BC¹⁰⁺ at a bond length of 1.5, lowest δ state: finding a lower bound with a short, complete proof

An electron moves around two fixed nuclei on the z axis: A, of charge 6, at z = −0.75, and B, of charge 5, at z = 0.75. Its distances are a from A and b from B. E is the lowest level with angular momentum 2 about the z axis. In atomic units, without the constant Coulomb energy between A and B,
  H = −∇²/2 + V, with V = −6/a − 5/b.
A large variational calculation gives a computed E, which guides the searches but is not used in the proofs. The task is to prove a lower bound without a basis set, and to find an upper bound.

Use the prolate spheroidal coordinates λ = 2(a + b)/3 and μ = 2(a − b)/3, and let p = λ² − μ², so that λ ≥ 1, −1 ≤ μ ≤ 1 and V = 4μ/(3p) − 44λ/(3p). The lowest state is unique and has no nodes beyond those that its symmetry forces, so it is χ times a function of λ and μ, where χ = (x + iy)². As ∇²χ = 0, ∇²(χf) = χΔf, where Δf = ∇²f + 2∇χ·∇f/χ. Then
  |∇λ|² = 16(λ² − 1)/(9p), |∇μ|² = 16(1 − μ²)/(9p), ∇λ·∇μ = 0, Δλ = 32λ/(3p), Δμ = −32μ/(3p).

The local energy of φ = χ exp(−S) is
  W = Hφ/φ = V + ΔS/2 − |∇S|²/2.
For any state ψ of this form, integration by parts gives ⟨ψ|H − W|ψ⟩ = ∫|∇ψ − ψ∇φ/φ|²/2 ≥ 0, so E ≥ inf W (Barta's inequality). Here S must be finite inside the region. It may have cusps, but no kink across a surface, which would add a delta function to W. To be checked by hand, the proof must be short, so allow at most 20 terms in the numerator of W minus a constant, as one fraction in λ and μ. Limits are for ε → 0⁺. Proved bounds are rounded outwards, the window comes from the printed bounds, and its percentage is rounded up.

A beam search adds simple terms to S one at a time, within that limit, with constants sized from the variational calculation. At each step it keeps up to three forms of S, judged by their gap to the computed E and the length of the numerator, and in all it tries about 35. The steps below retrace the start of the winning form, and show in hindsight that all but the last fall short of the final bound. Each new term is compared with others that are picked afterwards, from those that do clearly worse, or from the best few of those that are too long for the search.

Start with S = αλ + βμ, for which
  W = −8α²(λ² − 1)/(9p) − 8β²(1 − μ²)/(9p) + 4(4α − 11)λ/(3p) + 4(1 − 4β)μ/(3p).
A search over simple configurations finds a few that bound inf W from above.
  At λ = 2, μ = 1 (on the axis, 0.75 from B), W is W₁ = −8α²/9 + 32α/9 − 16β/9 − 28/3.
  At λ = 2, μ = −1 (on the axis, 0.75 from A), W is W₂ = −8α²/9 + 32α/9 + 16β/9 − 92/9.
So inf W ≤ W₁/2 + W₂/2 = −8α²/9 + 32α/9 − 88/9 = −56/9 − 8(α − 2)²/9. Whatever the coefficients, that is at most −6.2.

Some candidates for a term γf, with all the coefficients optimized (computed):
  f | terms in the numerator | best γ | inf W
  μ²/(5 + λ) | 24 | −3.0 | −4.91
  μ²/λ | 13 | −0.89 | −5.13
  ln(0.3 + μ²) | 13 | −0.37 | −5.28
Another candidate within the limit, ln(3 − μ²), does better at this step. But the winning form has f = μ²/λ, for which Δf = 32(1/λ − μ²/λ³ − 9μ²/λ)/(9p), so that S = αλ + βμ + γμ²/λ.
The winning form has two more terms, λμ² and ln(λ), which raise inf W to about −4.866 (computed). But no short proof is found beyond this step, so stop here.
This step's optimum has α ≈ 2.10, β ≈ 0.250 and γ ≈ −0.891. To leave room to round the coefficients, aim for E ≥ −5.17. No short proof of that is found, so settle for E ≥ −5.2. The best bound proved along the way is E ≥ −5.17, with S = 25λ/12 + μ/4 − 5μ²/(6λ), but its proof is not short enough to check by hand.

Round the coefficients to fractions one at a time, optimizing the rest again. Repeat with larger denominators, and keep the shortest proof found. With S = 17λ/8 + μ/4 − 7μ²/(8λ),
  ∂S/∂λ = 17/8 + 7μ²/(8λ²)
  ∂S/∂μ = 1/4 − 7μ/(4λ)
  ΔS = −4(7/λ − 7μ²/λ³ − 51λ − 63μ²/λ + 6μ)/(9p)
Multiply W + 5.2 by D = 360λ⁴(λ² − μ²), which is positive, one part at a time:
  D(V + 5.2) = −5280λ⁵ + 480λ⁴μ + 1872λ⁶ − 1872λ⁴μ²
  DΔS/2 = −560λ³ + 560λμ² + 4080λ⁵ − 480λ⁴μ + 5040λ³μ²
  D|∇S|²/2 = 5(17λ² + 7μ²)²(λ² − 1) + 20λ²(1 − μ²)(λ − 7μ)²
    = −1425λ⁴ − 280λ³μ − 210λ²μ² − 245μ⁴ + 1445λ⁶ + 1170λ⁴μ² + 280λ³μ³ − 735λ²μ⁴
  N = D(W + 5.2) = −560λ³ + 560λμ² + 1425λ⁴ + 280λ³μ + 210λ²μ² + 245μ⁴ − 1200λ⁵ + 5040λ³μ² + 427λ⁶ − 3042λ⁴μ² − 280λ³μ³ + 735λ²μ⁴
W is lowest near λ = 2.5, μ = 1, so try simple squares, including some that are small there, along with factors that can't be negative in any configuration, and choose among them by linear programming:
  N = λμ²(114 + 71λ + 1242λ² + 408λ³)(5 − 2λ)²/6 + 21λ²(7μ² − λ²)² + 401λ³(2 − λ)²(λ − 1)/3 + 70λ²(1 − μ²)(λ + 2μ)² + λ²(1 − μ²)(72μ² + 18λμ² + 5λ⁴)/6 + λ³(1 − μ²)(180 + 41λ²)(λ − 1)/6 + λ²(1 − μ²)(27λ + 1588λ² + 12μ² + 6λμ² + 2λ²μ²)(λ − 1)²/6 + λ³/6 + 85λμ² + λ²μ²/6 + 245μ⁴ + λ³μ²/6 + λ⁴μ⁴/3 + λ⁵μ⁴/3 + λ⁶μ⁴/3
In the final forms, every term is a product of squares and of factors that are nonnegative in the allowed ranges, so W ≥ −5.2 everywhere, and E ≥ −5.2.

For an upper bound, try ψ = χP exp(−S), with S = αλ and P a polynomial. With the parameters optimized (computed), a constant polynomial gives −4.791.
For one more term in it, 10 candidates are tried. The best, and a few of those that do clearly worse, would give:
  μ: −4.807
  μ⁴: −4.803
  λμ: −4.804
  λ²μ²: −4.801
  λ²: −4.792
Keep μ.

Take S = 13λ/6 and P = 3 − μ. By the variational principle E ≤ ⟨WP² + |∇P|²/2⟩/⟨P²⟩, where ⟨X⟩ is the mean of X with weight |χ|² exp(−2S). Here
  W = V + ΔS/2 − |∇S|²/2 = 2(169 − 126λ + 54μ − 169λ²)/(81p)
  P² = 9 − 6μ + μ²
  |∇P|²/2 = 8(1 − μ²)/(9p)
The volume element times |χ|² is proportional to (1 − μ²)²(λ² − 1)²(λ² − μ²), with μ from −1 to 1 and λ from 1 to ∞. Every integrand is then a polynomial times exp(−kλ), and the integrals Aₙ of λⁿ exp(−kλ) obey Aₙ = A₀ + nAₙ₋₁/k. This gives ⟨1/p⟩ ≈ 0.2963, ⟨λ/p⟩ ≈ 0.5388, ⟨μ/p⟩ = 0, ⟨λ²/p⟩ ≈ 1.042, ⟨λμ/p⟩ = 0, ⟨μ²/p⟩ ≈ 0.04233, ⟨μ⟩ = 0, ⟨λ²μ/p⟩ = 0, ⟨λμ²/p⟩ ≈ 0.07697, ⟨μ³/p⟩ = 0, ⟨μ²⟩ ≈ 0.1348 and ⟨λ²μ²/p⟩ ≈ 0.1489.
With the exact means, ⟨P²⟩ ≈ 9.1348 and ⟨WP² + |∇P|²/2⟩ ≈ −43.901, which proves E ≤ −4.805.

Together, −5.2 ≤ E ≤ −4.805, a window of 0.395. The continuum for this symmetry starts at 0, so the state is bound, and the window is at most 8.3% of its binding energy.